Temple's inequality for a three-term power-law potential in three dimensions

(a) A particle in three dimensions has H = −∇² + V with V = r²/10 + r − 4/r (ħ²/2m = 1). E₀ is its lowest energy with angular momentum ℓ = 1. Enclose E₀ from the mean and variance of H in simple states, with a proved bound on the next level.
(b) As in (a), with V = r²/5 + r − 4/r.
(c) As in (a), with V = r² + r − 4/r.

Bounds are rounded outwards (lower ones down, upper ones up), ρ is rounded down, and energy variances are rounded up. Gaps and percentages come from the rounded numbers as printed.

(a) Writing ψ = rYf(r), with Y a spherical harmonic, makes f a radial function in 5 dimensions, with ∇²f = f″ + 4f′/r and weight r⁴.

Let E₁ be the next level in this sector. The Coulomb potential V₀ = −8/r has levels eₙ = −16/(n + 2)². Since
  r(V − V₀ − 13/3) = r³/10 + r² − 13r/3 + 4 = (r − 5/3)²(r/10 + 23/24) + (3/8)(r − 17/9)² ≥ 0
min–max gives E₁ ≥ −16/9 + 13/3 = 23/9.

If E₁ ≥ ρ, then (H − E₀)(H − ρ) ≥ 0, so a state of mean energy η < ρ and variance σ² gives Temple's bounds η − σ²/(ρ − η) ≤ E₀ ≤ η. Take ρ = 23/9.

For f = φ = e^(−3r/2), (H + 9/4)f = (r²/10 + r + 2/r)φ. Averaging over the normalized φ², ⟨rⁿ⁺¹⟩/⟨rⁿ⟩ = (n + 5)/3, so ⟨1/r²⟩ = 3/4, ⟨1/r⟩ = 3/4, ⟨r⟩ = 5/3, ⟨r²⟩ = 10/3, ⟨r³⟩ = 70/9 and ⟨r⁴⟩ = 560/27. Then
  (f, (H + 9/4)f) = ⟨r²/10 + r + 2/r⟩ = 1/3 + 5/3 + 3/2 = 7/2
  ‖(H + 9/4)f‖² = ⟨r⁴/100 + r³/5 + r² + 2r/5 + 4 + 4/r²⟩ = 28/135 + 14/9 + 10/3 + 2/3 + 4 + 3 = 1723/135
so η = −9/4 + 7/2 = 5/4 and σ² = 1723/135 − (7/2)² = 277/540. Thus E₀ ≥ 5/4 − (277/540)/(23/9 − 5/4) = 2417/2820 > 0.857.

For f = (1 + r)φ with φ = e^(−2r), (H − 1)f = (r³/10 + 11r²/10 − 4r + 3)φ. Averaging over the normalized φ², ⟨rⁿ⁺¹⟩/⟨rⁿ⟩ = (n + 5)/4, so ⟨r⟩ = 5/4, ⟨r²⟩ = 15/8, ⟨r³⟩ = 105/32, ⟨r⁴⟩ = 105/16, ⟨r⁵⟩ = 945/64 and ⟨r⁶⟩ = 4725/128. Then
  ‖f‖² = ⟨r² + 2r + 1⟩ = 15/8 + 5/2 + 1 = 43/8
  (f, (H − 1)f) = ⟨r⁴/10 + 6r³/5 − 29r²/10 − r + 3⟩ = 21/32 + 63/16 − 87/16 − 5/4 + 3 = 29/32
  ‖(H − 1)f‖² = ⟨r⁶/100 + 11r⁵/50 + 41r⁴/100 − 41r³/5 + 113r²/5 − 24r + 9⟩ = 189/512 + 2079/640 + 861/320 − 861/32 + 339/8 − 30 + 9 = 1989/2560
so η = 1 + (29/32)/(43/8) = 201/172 and σ² = (1989/2560)/(43/8) − (29/172)² < 0.117. Thus E₀ ≥ 201/172 − 0.117/(23/9 − 201/172) > 1.084.

So 1.084 ≤ E₀ ≤ 1.169, a gap of 3.3% of the kinetic energy (2.59). Numerically (uncertified) E₀ ≈ 1.1453. On the same scale the lower bounds 0.857 and 1.084 miss it by 11% and 2.4%, and the upper bounds 1.250 and 1.169 by 4.0% and 0.92%. Weinstein's η − σ, which is first order in σ, gives only E₀ ≥ 0.826 for the last state.

(b) The Coulomb potential V₀ = −8/r has levels eₙ = −16/(n + 2)². Since
  r(V − V₀ − 23/5) = r³/5 + r² − 23r/5 + 4 = (r − 3/2)²(r/5 + 3/5) + (r − 13/8)² + 3/320 ≥ 0
min–max gives E₁ ≥ −16/9 + 23/5 = 127/45.

Take ρ = 14/5.

For f = φ = e^(−3r/2), (H + 9/4)f = (r²/5 + r + 2/r)φ. Averaging over the normalized φ², ⟨rⁿ⁺¹⟩/⟨rⁿ⟩ = (n + 5)/3, so ⟨1/r²⟩ = 3/4, ⟨1/r⟩ = 3/4, ⟨r⟩ = 5/3, ⟨r²⟩ = 10/3, ⟨r³⟩ = 70/9 and ⟨r⁴⟩ = 560/27. Then
  (f, (H + 9/4)f) = ⟨r²/5 + r + 2/r⟩ = 2/3 + 5/3 + 3/2 = 23/6
  ‖(H + 9/4)f‖² = ⟨r⁴/25 + 2r³/5 + r² + 4r/5 + 4 + 4/r²⟩ = 112/135 + 28/9 + 10/3 + 4/3 + 4 + 3 = 2107/135
so η = −9/4 + 23/6 = 19/12 and σ² = 2107/135 − (23/6)² = 493/540. Thus E₀ ≥ 19/12 − (493/540)/(14/5 − 19/12) = 2189/2628 > 0.83.

So 0.83 ≤ E₀ ≤ 1.59, a gap of 27% of the kinetic energy (2.84). Numerically (uncertified) E₀ ≈ 1.387. On the same scale the lower bound misses it by 20%, and the upper by 7.1%. Weinstein's η − σ, which is first order in σ, gives only E₀ ≥ 0.62 for this state.

(c) The isotonic potential V₀ = r² − 2/r² has levels eₙ = 4n + 3. Since
  r²(V − V₀ + 9/8) = r³ + 9r²/8 − 4r + 2 = r(r − 1)² + (25/8)(r − 4/5)² ≥ 0
min–max gives E₁ ≥ 7 − 9/8 = 47/8.

Take ρ = 47/8.

For f = φ = e^(−2r), (H + 4)f = (r² + r + 4/r)φ. Averaging over the normalized φ², ⟨rⁿ⁺¹⟩/⟨rⁿ⟩ = (n + 5)/4, so ⟨1/r²⟩ = 4/3, ⟨1/r⟩ = 1, ⟨r⟩ = 5/4, ⟨r²⟩ = 15/8, ⟨r³⟩ = 105/32 and ⟨r⁴⟩ = 105/16. Then
  (f, (H + 4)f) = ⟨r² + r + 4/r⟩ = 15/8 + 5/4 + 4 = 57/8
  ‖(H + 4)f‖² = ⟨r⁴ + 2r³ + r² + 8r + 8 + 16/r²⟩ = 105/16 + 105/16 + 15/8 + 10 + 8 + 64/3 = 163/3
so η = −4 + 57/8 = 25/8 and σ² = 163/3 − (57/8)² = 685/192. Thus E₀ ≥ 25/8 − (685/192)/(47/8 − 25/8) = 965/528 > 1.82.

For f = (1 + 4r)φ with φ = e^(−3r), (H − 3)f = (4r³ + 5r² − 47r + 44 − 8/r)φ. Averaging over the normalized φ², ⟨rⁿ⁺¹⟩/⟨rⁿ⟩ = (n + 5)/6, so ⟨1/r²⟩ = 3, ⟨1/r⟩ = 3/2, ⟨r⟩ = 5/6, ⟨r²⟩ = 5/6, ⟨r³⟩ = 35/36, ⟨r⁴⟩ = 35/27, ⟨r⁵⟩ = 35/18 and ⟨r⁶⟩ = 175/54. Then
  ‖f‖² = ⟨16r² + 8r + 1⟩ = 40/3 + 20/3 + 1 = 21
  (f, (H − 3)f) = ⟨16r⁴ + 24r³ − 183r² + 129r + 12 − 8/r⟩ = 560/27 + 70/3 − 305/2 + 215/2 + 12 − 12 = −25/27
  ‖(H − 3)f‖² = ⟨16r⁶ + 40r⁵ − 351r⁴ − 118r³ + 2585r² − 4216r + 2688 − 704/r + 64/r²⟩ = 1400/27 + 700/9 − 455 − 2065/18 + 12925/6 − 10540/3 + 2688 − 1056 + 192 = 668/27
so η = 3 + (−25/27)/21 = 1676/567 and σ² = (668/27)/21 − (25/567)² < 1.18. Thus E₀ ≥ 1676/567 − 1.18/(47/8 − 1676/567) > 2.55.

So 2.55 ≤ E₀ ≤ 2.96, a gap of 9.9% of the kinetic energy (4.13). Numerically (uncertified) E₀ ≈ 2.861. On the same scale the lower bounds 1.82 and 2.55 miss it by 25% and 7.5%, and the upper bounds 3.13 and 2.96 by 6.5% and 2.4%. Weinstein's η − σ, which is first order in σ, gives only E₀ ≥ 1.86 for the last state.